Gap of an XYZ ferromagnet at its factorizing field on the centred square lattice

Spins ½ sit on the centred square lattice (each corner site has 4 axial bonds and 4 diagonal bonds; each centre site has 4 diagonal bonds). H sums a term h over the bonds: P + 3Q on axial bonds and P + Q on diagonal bonds, where P projects on 3|↑↑⟩ − 5|↓↓⟩ and Q on the singlet. Bound the least nonzero level Δ in the limit of large tori.

All bounds are rounded outwards (lower ones down, upper ones up). The percentage width comes from the printed bounds.

In Pauli matrices, h = 1 − (33/34)XX′ − (9/17)YY′ − (1/2)ZZ′ − (2/17)(Z + Z′) on axial bonds and h = 1/2 − (8/17)XX′ − (1/34)YY′ − (2/17)(Z + Z′) on diagonal bonds. The two uniform products of |↑⟩ ± (√15/5)|↓⟩ have zero energy, and overlap by 1/4 per site.

Upper bounds. Call one ground state's spin 0 and the orthogonal spin 1. Then h on axial bonds gives 01 the energy 33/17 and 11 the energy 2/17, with amplitude −18/17 for 01 ↔ 10 and −√15/17 for 01 ↔ 11; h on diagonal bonds gives 01 the energy 16/17 and 11 the energy 2/17, with amplitude −1/17 for 01 ↔ 10 and −√15/17 for 01 ↔ 11. Waves of a few flips become orthogonal to both ground states on large tori. One flip spread evenly over all sites costs 2 × 15/17 + 4 × 15/17 = 90/17. The normalized uniform waves of one flip on corner sites, one flip on centre sites, two on axial bonds and two on diagonal bonds have the matrix [[124/17,−4/17,−2√30/17,−2√15/17], [−4/17,64/17,0,−2√15/17], [−2√30/17,0,328/17,−2√2/17], [−2√15/17,−2√15/17,−2√2/17,194/17]], whose lowest level gives Δ ≤ 3.7182. The best one-flip Bloch wave found gives Δ ≤ 3.750. Bloch waves of all configurations within 1, 2, 3 moves of one flip (8, 50, 323 per cell, 0.1 s) give 3.7182, 3.7167, 3.7166, and 99.5% of the best one's weight is on single flips. Allowing up to 4 moves gains nothing in the first 5 digits.

Lower bounds come from H² ≥ γH. In H², products of disjoint bonds are ≥ 0, and adjacent ones obey {h,h′} ≥ −c(h + h′), with c set by the worse parity sector of three spins:
axial then axial, on ↓↑↑, ↑↓↑, ↑↑↓, ↓↓↓: h + h′ = [[60,−51,0,−15], [−51,102,−51,0], [0,−51,60,−15], [−15,0,−15,50]]/34, {h,h′} = [[459,−1530,1413,−570], [−1530,2601,−1530,765], [1413,−1530,459,−570], [−570,765,−570,625]]/578, c = 159/170
axial then diagonal, on ↓↑↑, ↑↓↑, ↑↑↓, ↓↓↓: h + h′ = [[60,−51,0,−15], [−51,68,−17,0], [0,−17,26,−15], [−15,0,−15,50]]/34, {h,h′} = [[459,−663,546,−570], [−663,867,−510,510], [546,−510,153,−315], [−570,510,−315,625]]/578, c = 0.4168 ≤ 0.417
diagonal then diagonal, on ↑↑↑, ↓↓↑, ↓↑↓, ↑↓↓: h + h′ = [[18,−15,0,−15], [−15,42,−17,0], [0,−17,34,−17], [−15,0,−17,42]]/34, {h,h′} = [[81,−195,255,−195], [−195,425,−357,257], [255,−357,289,−357], [−195,257,−357,425]]/578, c = 4/17
Also h ≤ h² ≤ 3h on axial bonds and h² = h on diagonal bonds. So the weakest bonds, the axial ones, are left with γ = 1 − 6 × 159/170 − 8 × 0.417 ≈ −7.9, which proves nothing.

Knabe's argument squares the star of bonds at each site, which counts each adjacent pair once and each h² twice. The star of 8 at corner sites has gap ≥ 0.93 and the star of 4 at centre sites has gap ≥ 0.866 (a root of 289x³ − 1598x² + 2587x − 1230). Then the weakest bonds, the axial ones, are left with γ = 0.93 + 0.93 − 3 ≈ −1.1, which proves nothing.
The triangles of bonds have gap 26/17. Square each instead, correct the count of h², and pay c for the adjacent pairs left over. Then the weakest bonds, the axial ones, are left with γ = 2 × 26/17 − 3 − 6 × 159/170 − 4 × 0.417 ≈ −7.2, which proves nothing.

A semidefinite program instead splits H² − γH, sharing out its nearby products and each P and Q among clusters so that every cluster's operator is ≥ 0:
clusters added | shapes so far | unknown weights | Δ ≥ | seconds
three connected sites | 7 | 18 | fails (≈ −0.84) | 0.03
a site with its neighbours and all their mutual bonds | 9 | 54 | 3.696 | 6
loops of 3 and 4 sites | 10 | 58 | 3.696 | 6
all connected sets of 4 | 31 | 245 | 3.696 | 7
all connected sets of 5 | 123 | 1630 | 3.7088 | 18
two loops with a common bond, up to 7 sites | 124 | 1644 | 3.7089 | 15
Without the products of disjoint bonds, the last row would give 2.46.

So 3.7089 ≤ Δ ≤ 3.7166, a width of 0.21% of the upper bound.